Bounding an observable with 2-RDM conditions: 8 electrons in 7 orbitals of the molecule C=C1CC1C=S

The molecule C₅H₆S (SMILES C=C1CC1C=S, with its heavy atoms numbered from the left). Bond lengths in Å: C4–C5 1.45; C5–S 1.62; C4–H11 1.08. We keep 8 electrons in 7 atom-centred combinations of RHF/6-31G orbitals, and freeze the other 44. They are 1 = sp(C4→C5), 2 = sp(C5→C4), 3 = sp(C4→H11), 4 = s(H11), 5 = p(C5), 6 = p(S), 7 = p′(S).

H = Σ h_pq E_pq + ½ Σ (pq|rs)(E_pq E_rs − δ_qr E_ps), where E_pq = a_p†a_q + b_p†b_q, and a and b annihilate up and down electrons. Our bounds are for this finite model, defined by these rounded integrals, with h_pq = h_qp, (pq|rs) = (qp|rs) = (rs|pq) and all others zero. Repulsion integrals under 2 were replaced by their mean field. All energies are in millihartree.
h11 = −2924, h22 = −2938, h33 = −2826, h44 = −2254, h55 = −2651, h66 = −2371, h77 = −2385, h12 = −526, h13 = −180, h14 = −71, h15 = 1, h17 = 14, h23 = −23, h24 = −48, h25 = −3, h26 = 1, h27 = −71, h34 = −413, h35 = −9, h36 = 1, h37 = −3, h46 = −1, h47 = −15, h56 = −76
(11|11) = 825, (11|22) = 519, (11|33) = 658, (11|44) = 375, (11|55) = 388, (11|66) = 208, (11|77) = 208, (22|22) = 822, (22|33) = 384, (22|44) = 263, (22|55) = 606, (22|66) = 267, (22|77) = 268, (33|33) = 813, (33|44) = 499, (33|55) = 314, (33|66) = 191, (33|77) = 193, (44|44) = 814, (44|55) = 230, (44|66) = 179, (44|77) = 187, (55|55) = 596, (55|66) = 276, (55|77) = 269, (66|66) = 473, (66|77) = 418, (77|77) = 468
(12|12) = 14, (13|13) = 66, (14|14) = 7, (15|15) = 2, (23|23) = 6, (25|25) = 66, (27|27) = 3, (34|34) = 14, (35|35) = 4, (56|56) = 4, (67|67) = 26
(11|12) = 17, (11|13) = 20, (11|14) = 26, (11|17) = −2, (11|23) = 4, (11|24) = −3, (11|27) = −10, (11|34) = −26, (11|56) = −11, (22|12) = 20, (22|13) = 17, (22|14) = 17, (22|17) = −2, (22|23) = −29, (22|24) = −6, (22|27) = −18, (22|34) = −9, (22|37) = 3, (22|47) = 2, (22|56) = −18, (33|12) = −11, (33|13) = 24, (33|14) = 7, (33|23) = 26, (33|24) = −2, (33|27) = −5, (33|34) = −2, (33|37) = −6, (33|56) = −9, (44|12) = −3, (44|13) = 21, (44|14) = −25, (44|17) = 3, (44|23) = 16, (44|34) = 23, (44|37) = −3, (44|47) = −5, (44|56) = −3, (55|13) = 11, (55|14) = 11, (55|17) = −2, (55|23) = −20, (55|24) = −4, (55|27) = −6, (55|34) = −6, (55|37) = 2, (55|56) = −11, (66|13) = 12, (66|14) = 3, (66|17) = 3, (66|23) = −3, (66|27) = 3, (66|47) = −2, (66|56) = −2, (77|13) = 14, (77|14) = 3, (77|17) = 4, (77|23) = −3, (77|27) = 4, (77|47) = −2, (77|56) = −2
(12|13) = 5, (12|23) = −3, (13|14) = −7, (13|23) = −4, (13|34) = 6, (14|34) = −3, (16|25) = 2, (25|26) = −5, (25|35) = −5, (25|57) = −2, (25|67) = 2, (27|56) = 2, (35|36) = −2

We want two-sided bounds on A = d7, the probability that p′(S) is doubly occupied, in the lowest singlet. Which conditions matter for it? The variational 2-RDM (two-electron reduced density matrix) lower bound, or bootstrap, is a semidefinite program. Its unknowns are the one- and two-body moments (expectation values), and it minimizes ⟨H⟩ under conditions that the true state meets. The moments that it finds, the minimizer, need not be those of any state. They can be taken real, and averaged over spin rotations. We start with the sum rules ⟨N⟩ = 8, ⟨E_pq N⟩ = 8⟨E_pq⟩ and ⟨S²⟩ = 0, and with ⟨O†O⟩ ≥ 0 for every O that removes two electrons (the P condition), adds two (Q) or moves one (G). To bound A, we minimize ⟨A⟩ or ⟨−A⟩ instead, with the ceiling ⟨H⟩ ≤ −13729.55, which is just above the energy of the trial state. At each step we try further conditions, going on to larger ones, up to a limit, if none gains much. We shortlist them by their results, and from that list keep the cheapest that narrows the range at least half as much as the best. Tables also give the gain in the energy bound.

For orbital 1, say, α1 = a1†a1, β1 = b1†b1, α1′ = 1 − α1, n1 = E11, m1 = 2 − n1, q1 = n1 − 1, S1 is its spin, and z1, s1 and d1 project on zero, single and double occupation. A configuration lists the number of electrons in each orbital. We compare with a trial state, here the lowest singlet eigenvector, at −13729.554. Its main configurations, with their weights rounded down, are 1111112 20.9%, 1120112 9.7%, 1111022 9.2%, 2011112 7.9%, 0211112 7.6%, 1102112 5.4%. Numbers are computed in floating point unless they are called proved. Proved bounds are rounded outwards. Unproved energies and gains can be off by 1 in their last digit, as we round them so that they add up. Working uses the printed numbers, an expectation value given without working uses the unrounded moments, and a 0 may be a small number rounded.

The trial state has ⟨A⟩ = 0.9792. Adding λA to H, made Hermitian, would change its energy by λ⟨A⟩ − ½χλ² to second order, with χ = 0.0542 per hartree. So actual states with a small extra energy g can shift ⟨A⟩ by about √(2χg). P, Q and G bound the energy by −13733.008, which is g = 3.458 below the ceiling, and that suggests a range of ±0.0194. Diagonalizing H + λA for all λ shows that actual singlet states within that g shift it by −0.0282 and +0.0148 at most.

Step 1. The range is 0.9448 to 0.9937, a width of 0.0489. We always look at the end that is further from the trial state's value. Here that is the lower end, the minimizer of ⟨A⟩. We show a few of the moments, rounded, in units of 10⁻⁴. We mostly pick ones that differ a lot from the trial state's, or that A or a test below depends on.
moment | meaning | trial state | minimizer
d7 | p′(S) doubly occupied | 9792 | 9448
m7 | holes in p′(S) | 209 | 555
S3·S7 | spin correlation of sp(C4→H11) and p′(S) | −5 | −27
S5·S7 | spin correlation of p(C5) and p′(S) | −1 | −149
E17 | an electron from p′(S) to sp(C4→C5) | −1398 | −1711
E27 | an electron from p′(S) to sp(C5→C4) | 1373 | 1705
E65q1 | an electron from p(C5) to p(S), times excess electrons in sp(C4→C5) | −39 | 45
Against the trial state, the minimizer changes the terms of H that move no electrons by −4.40. Among the others, it saves most on moving an electron from p′(S) to sp(C5→C4) (−6.24).

In the first two steps we search separately for broken equations ⟨[H, E_pq]⟩ = 0, and may reserve a numbered test for one of them, even if other kinds of test promise more. To find the other numbered tests, we scan thousands of simple inequalities at the minimizer, and pick a few that it breaks, favouring short ones with a large estimated gain.

(1) An eigenstate's energy doesn't change to first order when sp(C5→C4) is rotated into p′(S), so ⟨[H, E72]⟩ = 0. We write out the commutator's largest terms, with the moments as plain numbers, and add the others last.
⟨[H, E72]⟩ = ⟨520 E17 + 84 − 548 E27n2 − 311 E27q1 − 337 E27q5 + 18 E21 + 18 s2 + …⟩ = 520(−0.1711) + 84 − 548(0.0996) − 311(0.0715) − 337(−0.0609) + 18(0.9683) + 18(0.5733) + 10.12 ≈ −23.4, which is impossible.

Erdahl's T2 condition is ⟨O†O + OO†⟩ ≥ 0 for any sum O of products of a creator followed by two annihilators. The three-body terms cancel.
(2) This tests the amplitude for moving an electron from p(C5) to p(S) with the T2 operators u = b5†a1a2, v = b6†a1a2 and w = b5†a1a7, writing (u,v) for ⟨u†v + vu†⟩.
(u,u) = ⟨α1α2β5′ + α1′α2′β5⟩ = ⟨β5 + α1α2 − α1β5 − α2β5⟩ = 3837 + 158 − 2054 − 1817 = 124
(v,v) = ⟨α1α2β6′ + α1′α2′β6⟩ = ⟨β6 + α1α2 − α1β6 − α2β6⟩ = 6280 + 158 − 3013 − 3391 = 34
(w,w) = ⟨α1β5′α7 + α1′β5α7′⟩ = ⟨α1 − α1β5 − α1α7′ + β5α7′⟩ = 5000 − 2054 − 210 + 55 = 2791
(u,v) = ⟨b6†b5 − b6†b5α1 − b6†b5α2⟩ = 4379 − 2221 − 2241 = −83
(u,w) = ⟨a2†a7α1 − a2†a7β5⟩ = 851 − 271 = 580
(v,w) = ⟨−a2†b5†b6a7⟩ = −265
For O = 8u + 7v − w, (O,O) = 64(124) + 49(34) + 2791 + 112(−83) − 16(580) − 14(−265) = −2473, which is impossible. The trial state gives 1120.

(3) X = α3 + α4 − α7′ takes integer values, so X(X − 1) ≥ 0.
⟨½X(X − 1)⟩ = ⟨α7′ + α3α4 − α3α7′ − α4α7′⟩ = 277 + 10 − 158 − 133 = −4, which is impossible. The trial state gives 4.1.

T1 is like T2, but for products of three annihilators. T2′ extends T2 by letting each of its two squares add its own single annihilators, on any of the same orbitals, to O. Braces limit O to some orbitals. Three sets in braces give the orbitals for each of O's three factors. A triangle inequality says that the probabilities of an occupation pattern on three spin orbitals and of its opposite have a nonnegative sum. The Brillouin conditions are ⟨[H, E_pq]⟩ = 0, which holds in any eigenstate.
A condition's cost is its number of Lagrange multipliers: one for an equation or inequality, and r(r + 1)/2 for each spin block with r rows, which makes 3724 for P, Q and G.
To search for good orbitals for a type of condition, we estimate the gains of many choices for the end that we look at, solve with up to three of the most promising, and list the best for that end. Other candidates may just take the orbitals of a numbered test. In all we solve with 16 conditions, and list 10.
condition | cost | energy gain | least ⟨A⟩ | greatest ⟨A⟩ | width
(1) alone | 1 | 0.000 | 0.9487 | 0.9853 | 0.0366
(2) alone | 1 | 0.065 | 0.9464 | 0.9937 | 0.0473
Brillouin conditions | 21 | 0.000 | 0.9490 | 0.9838 | 0.0348
(3) for every choice of orbitals | 35 | 0.000 | 0.9450 | 0.9937 | 0.0487
T2 on {1,2} | 39 | 0.000 | 0.9448 | 0.9937 | 0.0489
T2 on {5,6}†{1}{2,7} | 46 | 0.353 | 0.9471 | 0.9931 | 0.0460
T2′ on {1,2} | 81 | 0.000 | 0.9448 | 0.9937 | 0.0489
T2′ on {5,6}†{1,7}{1,2,7} | 372 | 0.563 | 0.9485 | 0.9927 | 0.0442
T1 on {2,5}{2,7}{1,4,5,6,7} | 490 | 0.745 | 0.9517 | 0.9923 | 0.0406
all triangle inequalities | 728 | 0.000 | 0.9450 | 0.9937 | 0.0487
The Brillouin conditions close 0% of the energy gap, but 29% of the range. We keep (1) alone.

Step 2. We look at the lower end, the minimizer of ⟨A⟩.
moment | meaning | trial state | minimizer
d7 | p′(S) doubly occupied | 9792 | 9487
q3m7 | excess electrons in sp(C4→H11) times holes in p′(S) | 15 | 43
S5·S7 | spin correlation of p(C5) and p′(S) | −1 | −180
E27 | an electron from p′(S) to sp(C5→C4) | 1373 | 1454
E65 | an electron from p(C5) to p(S) | 8934 | 8731

(4) X = m7 − q3 − q4, or 4 less the electrons in sp(C4→H11), s(H11) and p′(S), takes integer values, so X² ≥ X.
⟨X⟩ = ⟨m7 − q3 − q4⟩ = 516 − 1301 − (−1288) = 503
⟨X²⟩ = ⟨2 + m7 − s3 − s4 + 2 z7 + 2 q3q4 − 2 q3m7 − 2 q4m7⟩ = 20000 + 516 − 5785 − 5778 + 2(3) + 2(−4207) − 2(43) − 2(−12) = 483
⟨½X(X − 1)⟩ = ½(483) − ½(503) = −10, which is impossible. The trial state gives 9.

(5) This tests the amplitude for moving an electron from p(C5) to p(S) with the T1 operators u = a1a2a6, v = a1a2a5 and w = a1a6a7.
(u,u) = ⟨α1α2α6 + α1′α2′α6′⟩ = ⟨1 − α1 − α2 − α6 + α1α2 + α1α6 + α2α6⟩ = 86
(v,v) = ⟨α1α2α5 + α1′α2′α5′⟩ = ⟨1 − α1 − α2 − α5 + α1α2 + α1α5 + α2α5⟩ = 24
(w,w) = ⟨α1α6α7 + α1′α6′α7′⟩ = ⟨α7′ + α1α6 − α1α7′ − α6α7′⟩ = 3016
(u,v) = ⟨−a6†a5 + a6†a5α1 + a6†a5α2⟩ = 63
(u,w) = ⟨a2†a7 − a2†a7α1 − a2†a7α6⟩ = −501
(v,w) = ⟨a2†a5†a7a6⟩ = −228
For O = 10u − 9v + w, (O,O) = 100(86) + 81(24) + 3016 − 180(63) + 20(−501) − 18(−228) = −3696, which is impossible. The trial state gives 981.

Doublet or quartet limits O to that spin. The stability condition is ⟨[O†, [H, O]]⟩ ≥ 0 for every combination O of the E_pq, which keeps N and S and so can't lower the energy.
We solve with 18 conditions, and list 10.
condition | cost | energy gain | least ⟨A⟩ | greatest ⟨A⟩ | width
(5) alone | 1 | 0.080 | 0.9503 | 0.9853 | 0.0350
(4) alone | 1 | 0.000 | 0.9488 | 0.9853 | 0.0365
(5) with any coefficients | 6 | 0.121 | 0.9505 | 0.9853 | 0.0348
Brillouin conditions | 21 | 0.000 | 0.9490 | 0.9838 | 0.0348
(4) for every choice of orbitals | 35 | 0.000 | 0.9488 | 0.9853 | 0.0365
T1 on {1,2,3,4} | 220 | 0.490 | 0.9526 | 0.9849 | 0.0323
quartet T2 on {1,2,5,6} | 300 | 0.570 | 0.9518 | 0.9848 | 0.0330
T2′ on {1,3,4} | 606 | 0.183 | 0.9498 | 0.9852 | 0.0354
T1 on {2,3}{4,5}{1,2,3,4,5,7} | 606 | 0.905 | 0.9567 | 0.9847 | 0.0280
stability condition | 1225 | 0.000 | 0.9487 | 0.9851 | 0.0364
The Brillouin conditions close 0% of the energy gap, and 5% of the range. We keep T1 on {1,2,3,4}.

Step 3. We look at the lower end, the minimizer of ⟨A⟩.
moment | meaning | trial state | minimizer
d7 | p′(S) doubly occupied | 9792 | 9526
S1·S2 | spin correlation of sp(C4→C5) and sp(C5→C4) | −4180 | −4226
S2·S5 | spin correlation of sp(C5→C4) and p(C5) | 142 | 247
S5·S7 | spin correlation of p(C5) and p′(S) | −1 | −163
E27 | an electron from p′(S) to sp(C5→C4) | 1373 | 1452

(6) This tests the amplitude for moving an electron from p′(S) to sp(C4→C5) with the T2 operators u = b2†a1a2, v = b2†a2a7 and w = b5†a1a5.
(u,u) = ⟨α1α2β2′ + α1′α2′β2⟩ = ⟨β2 + α1α2 − α1β2 − α2β2⟩ = 5114 + 114 − 2931 − 2249 = 48
(v,v) = ⟨α2β2′α7 + α2′β2α7′⟩ = ⟨α2 − α2β2 − α2α7′ + β2α7′⟩ = 5114 − 2249 − 178 + 123 = 2810
(w,w) = ⟨α1α5β5′ + α1′α5′β5⟩ = ⟨β5 + α1α5 − α1β5 − α5β5⟩ = 3845 + 1887 − 2049 − 615 = 3068
(u,v) = ⟨−a1†a7α2 + a1†a7β2⟩ = −(−729) + (−368) = 361
(u,w) = ⟨−a2†b5†b2a5⟩ = 165
(v,w) = 0
For O = 16u − 2v − w, (O,O) = 256(48) + 4(2810) + 3068 − 64(361) − 32(165) + 4(0) = −1788, which is impossible. The trial state gives 2673.

(7) This tests the amplitude for moving an electron from p′(S) to sp(C4→C5) with the T1 operators u = a1a2b5, v = a2b5a7 and w = b1a2a5.
(u,u) = ⟨α1α2β5 + α1′α2′β5′⟩ = ⟨1 − α1 − α2 − β5 + α1α2 + α1β5 + α2β5⟩ = 21
(v,v) = ⟨α2β5α7 + α2′β5′α7′⟩ = ⟨α7′ + α2β5 − α2α7′ − β5α7′⟩ = 1833
(w,w) = ⟨β1α2α5 + β1′α2′α5′⟩ = ⟨1 − β1 − α2 − α5 + β1α2 + β1α5 + α2α5⟩ = 3003
(u,v) = ⟨−a1†a7 + a1†a7α2 + a1†a7β5⟩ = −214
(u,w) = ⟨−a1†b5†b1a5⟩ = −162
(v,w) = ⟨−a5†b1†b5a7⟩ = −11
For O = 17u + 2v + w, (O,O) = 289(21) + 4(1833) + 3003 + 68(−214) + 34(−162) + 4(−11) = −3700, which is impossible. The trial state gives 2575.

We can ask that a few orbitals have a positive reduced density matrix, with only the electron numbers and spins that the other orbitals can complete. Its higher moments are new unknowns, shared with any other condition on those orbitals.
We solve with 12 conditions, and list 8.
condition | cost | energy gain | least ⟨A⟩ | greatest ⟨A⟩ | width
(6) alone | 1 | 0.098 | 0.9538 | 0.9849 | 0.0311
(7) with any coefficients | 6 | 0.172 | 0.9543 | 0.9849 | 0.0306
Brillouin conditions | 21 | 0.055 | 0.9535 | 0.9836 | 0.0301
T2 on {1,5,6,7}†{2}{1,2,7} | 246 | 0.443 | 0.9554 | 0.9846 | 0.0292
T2 on {1,2,7} | 423 | 0.003 | 0.9530 | 0.9849 | 0.0319
density matrix of {1,2,5,7} | 902 | 0.835 | 0.9615 | 0.9844 | 0.0229
T2′ on {1,2,3,7}†{1,2}{5,6} | 1126 | 0.562 | 0.9574 | 0.9845 | 0.0271
stability condition | 1225 | 0.000 | 0.9526 | 0.9848 | 0.0322
We keep the density matrix of {1,2,5,7}.

Step 4. We look at the lower end, the minimizer of ⟨A⟩.
moment | meaning | trial state | minimizer
d7 | p′(S) doubly occupied | 9792 | 9615
m7 | holes in p′(S) | 209 | 389
S5·S7 | spin correlation of p(C5) and p′(S) | −1 | −105
E27 | an electron from p′(S) to sp(C5→C4) | 1373 | 1426
E65 | an electron from p(C5) to p(S) | 8934 | 8821

(8) This tests the amplitude for moving an electron from p(C5) to p(S) with the T1 operators u = a1a2a5, v = a1a2a6 and w = a2a4a5.
(u,u) = ⟨α1α2α5 + α1′α2′α5′⟩ = ⟨1 − α1 − α2 − α5 + α1α2 + α1α5 + α2α5⟩ = 29
(v,v) = ⟨α1α2α6 + α1′α2′α6′⟩ = ⟨1 − α1 − α2 − α6 + α1α2 + α1α6 + α2α6⟩ = 91
(w,w) = ⟨α2α4α5 + α2′α4′α5′⟩ = ⟨1 − α2 − α4 − α5 + α2α4 + α2α5 + α4α5⟩ = 2552
(u,v) = ⟨−a6†a5 + a6†a5α1 + a6†a5α2⟩ = 61
(u,w) = ⟨a4†a1 − a4†a1α2 − a4†a1α5⟩ = 84
(v,w) = ⟨−a1†a6†a5a4⟩ = −36
For O = 20u − 12v − w, (O,O) = 400(29) + 144(91) + 2552 − 480(61) − 40(84) + 24(−36) = −6248, which is impossible. The trial state gives 2673.

Three-positivity is ⟨O†O⟩ ≥ 0 for every O with terms of degree one and three, with the three-body moments as new unknowns.
We solve with 18 conditions, and list 10. From a long list like this one we also drop some at random, but never the best of all for that end.
condition | cost | energy gain | least ⟨A⟩ | greatest ⟨A⟩ | width
(8) alone | 1 | 0.064 | 0.9621 | 0.9844 | 0.0223
Brillouin conditions | 21 | 0.090 | 0.9630 | 0.9831 | 0.0201
T1 on {2}{1,4}{5,6} | 46 | 0.113 | 0.9622 | 0.9843 | 0.0221
T1 on {2,3}{5,6}{1,2,7} | 308 | 0.386 | 0.9639 | 0.9839 | 0.0200
density matrix of {1,2,4,5} | 902 | 0.675 | 0.9660 | 0.9837 | 0.0177
three-positivity on {1,5,6} | 1094 | 0.196 | 0.9628 | 0.9841 | 0.0213
T2 on {1,2,5,6}†{2,5}{1,4,6} | 1476 | 0.341 | 0.9636 | 0.9840 | 0.0204
T1 on {2,4}{1,2,3,5,6}{1,3,4,6,7} | 2536 | 0.948 | 0.9680 | 0.9832 | 0.0152
T1 on {1,2,3,5,6,7} | 2695 | 0.762 | 0.9663 | 0.9833 | 0.0170
quartet T2 on {1,2,3,5,6}†{1,3,4,5,6}{2,3,4,5,6} | 2850 | 0.926 | 0.9667 | 0.9831 | 0.0164
We keep the density matrix of {1,2,4,5}.

Step 5. We look at the lower end, the minimizer of ⟨A⟩.
moment | meaning | trial state | minimizer
d7 | p′(S) doubly occupied | 9792 | 9660
m7 | holes in p′(S) | 209 | 344
q6 | excess electrons in p(S) | 2346 | 2450
S5·S7 | spin correlation of p(C5) and p′(S) | −1 | −74
E27 | an electron from p′(S) to sp(C5→C4) | 1373 | 1436

(9) X = q5 + q6, the electrons in p(C5) and p(S) less 2, takes integer values, so X² ≥ X.
⟨X⟩ = ⟨q5 + q6⟩ = −2322 + 2450 = 128
⟨X²⟩ = ⟨2 − s5 − s6 + 2 q5q6⟩ = 20000 − 6451 − 6357 + 2(−3535) = 122
⟨½X(X − 1)⟩ = ½(122) − ½(128) = −3, which is impossible. The trial state gives 3.5.

We solve with 21 conditions, and list 10.
condition | cost | energy gain | least ⟨A⟩ | greatest ⟨A⟩ | width
(9) alone | 1 | 0.017 | 0.9660 | 0.9836 | 0.0176
Brillouin conditions | 21 | 0.100 | 0.9674 | 0.9826 | 0.0152
density matrix of {2,5,6} | 105 | 0.247 | 0.9677 | 0.9834 | 0.0157
doublet T2 on {3,5,6}†{1,4}{2,3,7} | 666 | 0.073 | 0.9665 | 0.9835 | 0.0170
density matrix of {2,3,5,6} | 902 | 0.463 | 0.9691 | 0.9828 | 0.0137
T1 on {2,5}{1,2,4,6}{1,2,4,5,7} | 1171 | 0.228 | 0.9675 | 0.9832 | 0.0157
T1 on {1,2,3,4,5,7} | 2695 | 0.386 | 0.9691 | 0.9829 | 0.0138
T2′ on {1,2,3,4,5,6}†{5,6}{2,4,5} | 3546 | 0.303 | 0.9671 | 0.9829 | 0.0158
all of T1 | 6958 | 0.873 | 0.9728 | 0.9821 | 0.0093
quartet T2 on {1,2,3,5,6,7}†{1,3,4,5,6,7}{2,3,4,5,6,7} | 8001 | 0.806 | 0.9721 | 0.9822 | 0.0101
We keep all of T1.

Step 6. We look at the lower end, the minimizer of ⟨A⟩.
moment | meaning | trial state | minimizer
d7 | p′(S) doubly occupied | 9792 | 9728
S3·S5 | spin correlation of sp(C4→H11) and p(C5) | 5 | 38
S3·S6 | spin correlation of sp(C4→H11) and p(S) | −6 | −39
E27 | an electron from p′(S) to sp(C5→C4) | 1373 | 1418
E32 | an electron from sp(C5→C4) to sp(C4→H11) | −74 | −56

We solve with 12 conditions, and list 8.
condition | cost | energy gain | least ⟨A⟩ | greatest ⟨A⟩ | width
Brillouin conditions | 21 | 0.005 | 0.9732 | 0.9815 | 0.0083
all triangle inequalities | 728 | 0.000 | 0.9728 | 0.9821 | 0.0093
density matrix of {1,2,5,6} | 902 | 0.085 | 0.9738 | 0.9819 | 0.0081
doublet T2 on {1,2,3,5,6,7}†{5,6}{2,5,6} | 1176 | 0.001 | 0.9728 | 0.9821 | 0.0093
T2 on {1,2,5,6}†{5,6}{2,3,6} | 1200 | 0.001 | 0.9729 | 0.9821 | 0.0092
stability condition | 1225 | 0.000 | 0.9728 | 0.9821 | 0.0093
T2 on {1,2,5,6,7}†{1,2,5,6}{1,5,6,7} | 7945 | 0.016 | 0.9730 | 0.9821 | 0.0091
quartet T2 on {1,2,3,5,6,7}†{1,2,3,4,5,6}{2,3,4,5,6,7} | 8001 | 0.075 | 0.9735 | 0.9819 | 0.0084
We keep the Brillouin conditions.

For comparison, we add whole conditions to P, Q and G in place of ours.
condition | cost | energy gap | width | width with the Brillouin conditions too
all of T1 | 6958 | 0.634 | 0.0180 | 0.0099
all of T2′ | 74781 | 0.042 | 0.0045 | 0.0017

For the conditions that we kept, the Lagrange multipliers write A and −A as constants plus terms with nonnegative expectation values (sum-of-squares certificates, too long to print). Rounding them and the trial state, checking in exact arithmetic and rounding the result outwards proves 0.9731 ≤ ⟨A⟩ ≤ 0.9815.